The quantum defect of the 1s np series around a charge 2 with an inner particle of mass 2 and charge −1

In atomic units and in the continuum, with a fixed centre, H = p₁²/4 + p₂²/2 − 2/r₁ − 2/r₂ + 1/r₁₂. Write its levels with L = 1 and odd parity as −4 + εₙ, for n = 2, 3, …, and bound εₙ.

Final and intermediate bounds are rounded outwards (lower ones down, upper ones up), with their coefficients rounded in the safe direction. Gaps come from the printed bounds.

1. Projection. Let P put particle 1 in e^(−4r), at −4. States orthogonal to P lie above −1 − 2 = −3 even without repulsion. As ⟨r₁²⟩ = 3/16 ≤ 0.434², Pr₁₂P ≤ √(r² + 0.434²)P, with r = r₂. By Cauchy–Schwarz 1/r₁₂ ≥ P(Pr₁₂P)⁻¹P, so the εₙ lie above the p levels of V = −2/r + 1/√(r² + 0.434²).

2. Tangents. With y = r/0.434, the repulsion is 0.434f(y)/r², where f = y²/√(1 + y²). Its slope y(y² + 2)/(1 + y²)^(3/2) rises until y = √2 and then stays above 1, so f lies above its tangents of slope at most 1, whose coefficients are rounded down here. Each gives a Coulomb potential with a 1/r² term, which is solved by lowering ℓ and n by some δ. The rows include the best of six tangents tried.
At y = 8/15, the line 0.836y − 0.196 gives V ≥ −1.164/r − 0.0851/r², δ = 1.5 − √(1.5² − 0.1702) ≤ 0.0579 and ε₂ ≥ −1.164²/(2·1.9421²) ≥ −0.1797.
At y = 3/4, the line 0.984y − 0.288 gives V ≥ −1.016/r − 0.125/r², δ = 1.5 − √(1.5² − 0.25) ≤ 0.0858 and ε₂ ≥ −1.016²/(2·1.9142²) ≥ −0.1409.
At y² = (√5 − 1)/2, the line y − 0.301 gives V ≥ −1/r − 0.131/r², δ = 1.5 − √(1.5² − 0.262) ≤ 0.0901 and ε₂ ≥ −1²/(2·1.9099²) ≥ −0.1371.

3. Trial states. The cloud of e^(−4r) has the potential 1/r − (4 + 1/r)e^(−8r) < 1/r. So outer orbitals of charge 1 give εₙ ≤ −1/(2n²), by min–max. For re^(−r/2) the exponential term takes off a further (1/9)⁵·(4 + 9/4) ≥ 0.00010, so ε₂ ≤ −1/8 − 0.00010 = −0.1251.

Result: −0.1371 ≤ ε₂ ≤ −0.1251. Relative to the fully screened binding energy, 1/8, the gaps are 43.7% (slope 0.836), 12.6% (slope 0.984) and 9.6% (slope 1). Higher up, with the best of these lines each time:
−0.0591 ≤ −1²/(2·2.9099²) ≤ ε₃ ≤ −1/18 ≤ −0.0555
−0.0328 ≤ −1²/(2·3.9099²) ≤ ε₄ ≤ −1/32 ≤ −0.0312
−0.01432 ≤ −1²/(2·5.9099²) ≤ ε₆ ≤ −1/72 ≤ −0.01388
−0.001262 ≤ −1²/(2·19.9099²) ≤ ε₂₀ ≤ −1/800 = −0.00125
Every member's quantum defect lies between 0 and 0.0901.

Second case. With a fixed centre, H = p₁²/4 + p₂²/2 − 3/r₁ − 3/r₂ + 1/r₁₂. Write its levels with L = 1 and odd parity as −9 + εₙ, for n = 2, 3, …, and bound εₙ.

1. Projection. Let P put particle 1 in e^(−6r), at −9. States orthogonal to P lie above −9/4 − 9/2 = −27/4 even without repulsion. As ⟨r₁²⟩ = 1/12 ≤ 0.289², Pr₁₂P ≤ √(r² + 0.289²)P, with r = r₂. By Cauchy–Schwarz 1/r₁₂ ≥ P(Pr₁₂P)⁻¹P, so the εₙ lie above the p levels of V = −3/r + 1/√(r² + 0.289²).

2. Tangents. With y = r/0.289, the repulsion is 0.289f(y)/r², where f = y²/√(1 + y²).
At y = 8/15, the line 0.836y − 0.196 gives V ≥ −2.164/r − 0.0567/r², δ = 1.5 − √(1.5² − 0.1134) ≤ 0.0383 and ε₂ ≥ −2.164²/(2·1.9617²) ≥ −0.6085.
At y = 3/4, the line 0.984y − 0.288 gives V ≥ −2.016/r − 0.0833/r², δ = 1.5 − √(1.5² − 0.1666) ≤ 0.0567 and ε₂ ≥ −2.016²/(2·1.9433²) ≥ −0.5382.
At y² = (√5 − 1)/2, the line y − 0.301 gives V ≥ −2/r − 0.0870/r², δ = 1.5 − √(1.5² − 0.174) ≤ 0.0592 and ε₂ ≥ −2²/(2·1.9408²) ≥ −0.5310.

3. Trial states. The cloud of e^(−6r) has the potential 1/r − (6 + 1/r)e^(−12r) < 1/r. So outer orbitals of charge 2 give εₙ ≤ −2/n², by min–max. For re^(−r) the exponential term takes off a further (1/7)⁵·(6 + 7/2) ≥ 0.00056, so ε₂ ≤ −1/2 − 0.00056 ≤ −0.5005.

Result: −0.5310 ≤ ε₂ ≤ −0.5005. Relative to the fully screened binding energy, 1/2, the gaps are 21.6% (slope 0.836), 7.5% (slope 0.984) and 6.1% (slope 1). Higher up, with the best of these lines each time:
−0.2313 ≤ −2²/(2·2.9408²) ≤ ε₃ ≤ −2/9 ≤ −0.2222
−0.1288 ≤ −2²/(2·3.9408²) ≤ ε₄ ≤ −1/8 = −0.125
−0.0567 ≤ −2²/(2·5.9408²) ≤ ε₆ ≤ −1/18 ≤ −0.0555
−0.005030 ≤ −2²/(2·19.9408²) ≤ ε₂₀ ≤ −1/200 = −0.005
Every member's quantum defect lies between 0 and 0.0592.

Third case. With a fixed centre, H = p₁²/4 + p₂²/2 − 4/r₁ − 4/r₂ + 1/r₁₂. Write its levels with L = 1 and odd parity as −16 + εₙ, for n = 2, 3, …, and bound εₙ.

1. Projection. Let P put particle 1 in e^(−8r), at −16. States orthogonal to P lie above −4 − 8 = −12 even without repulsion. As ⟨r₁²⟩ = 3/64 ≤ 0.217², Pr₁₂P ≤ √(r² + 0.217²)P, with r = r₂. By Cauchy–Schwarz 1/r₁₂ ≥ P(Pr₁₂P)⁻¹P, so the εₙ lie above the p levels of V = −4/r + 1/√(r² + 0.217²).

2. Tangents. With y = r/0.217, the repulsion is 0.217f(y)/r², where f = y²/√(1 + y²).
At y = 8/15, the line 0.836y − 0.196 gives V ≥ −3.164/r − 0.0426/r², δ = 1.5 − √(1.5² − 0.0852) ≤ 0.0287 and ε₂ ≥ −3.164²/(2·1.9713²) ≥ −1.2881.
At y = 3/4, the line 0.984y − 0.288 gives V ≥ −3.016/r − 0.0625/r², δ = 1.5 − √(1.5² − 0.125) ≤ 0.0423 and ε₂ ≥ −3.016²/(2·1.9577²) ≥ −1.1867.
At y² = (√5 − 1)/2, the line y − 0.301 gives V ≥ −3/r − 0.0654/r², δ = 1.5 − √(1.5² − 0.1308) ≤ 0.0443 and ε₂ ≥ −3²/(2·1.9557²) ≥ −1.1766.

3. Trial states. The cloud of e^(−8r) has the potential 1/r − (8 + 1/r)e^(−16r) < 1/r. So outer orbitals of charge 3 give εₙ ≤ −9/(2n²), by min–max. For re^(−3r/2) the exponential term takes off a further (3/19)⁵·(8 + 19/4) ≥ 0.0012, so ε₂ ≤ −9/8 − 0.0012 = −1.1262.

Result: −1.1766 ≤ ε₂ ≤ −1.1262. Relative to the fully screened binding energy, 9/8, the gaps are 14.4% (slope 0.836), 5.4% (slope 0.984) and 4.5% (slope 1). Higher up, with the best of these lines each time:
−0.516 ≤ −3²/(2·2.9557²) ≤ ε₃ ≤ −1/2 = −0.5
−0.2876 ≤ −3²/(2·3.9557²) ≤ ε₄ ≤ −9/32 ≤ −0.2812
−0.1269 ≤ −3²/(2·5.9557²) ≤ ε₆ ≤ −1/8 = −0.125
−0.011301 ≤ −3²/(2·19.9557²) ≤ ε₂₀ ≤ −9/800 = −0.01125
Every member's quantum defect lies between 0 and 0.0443.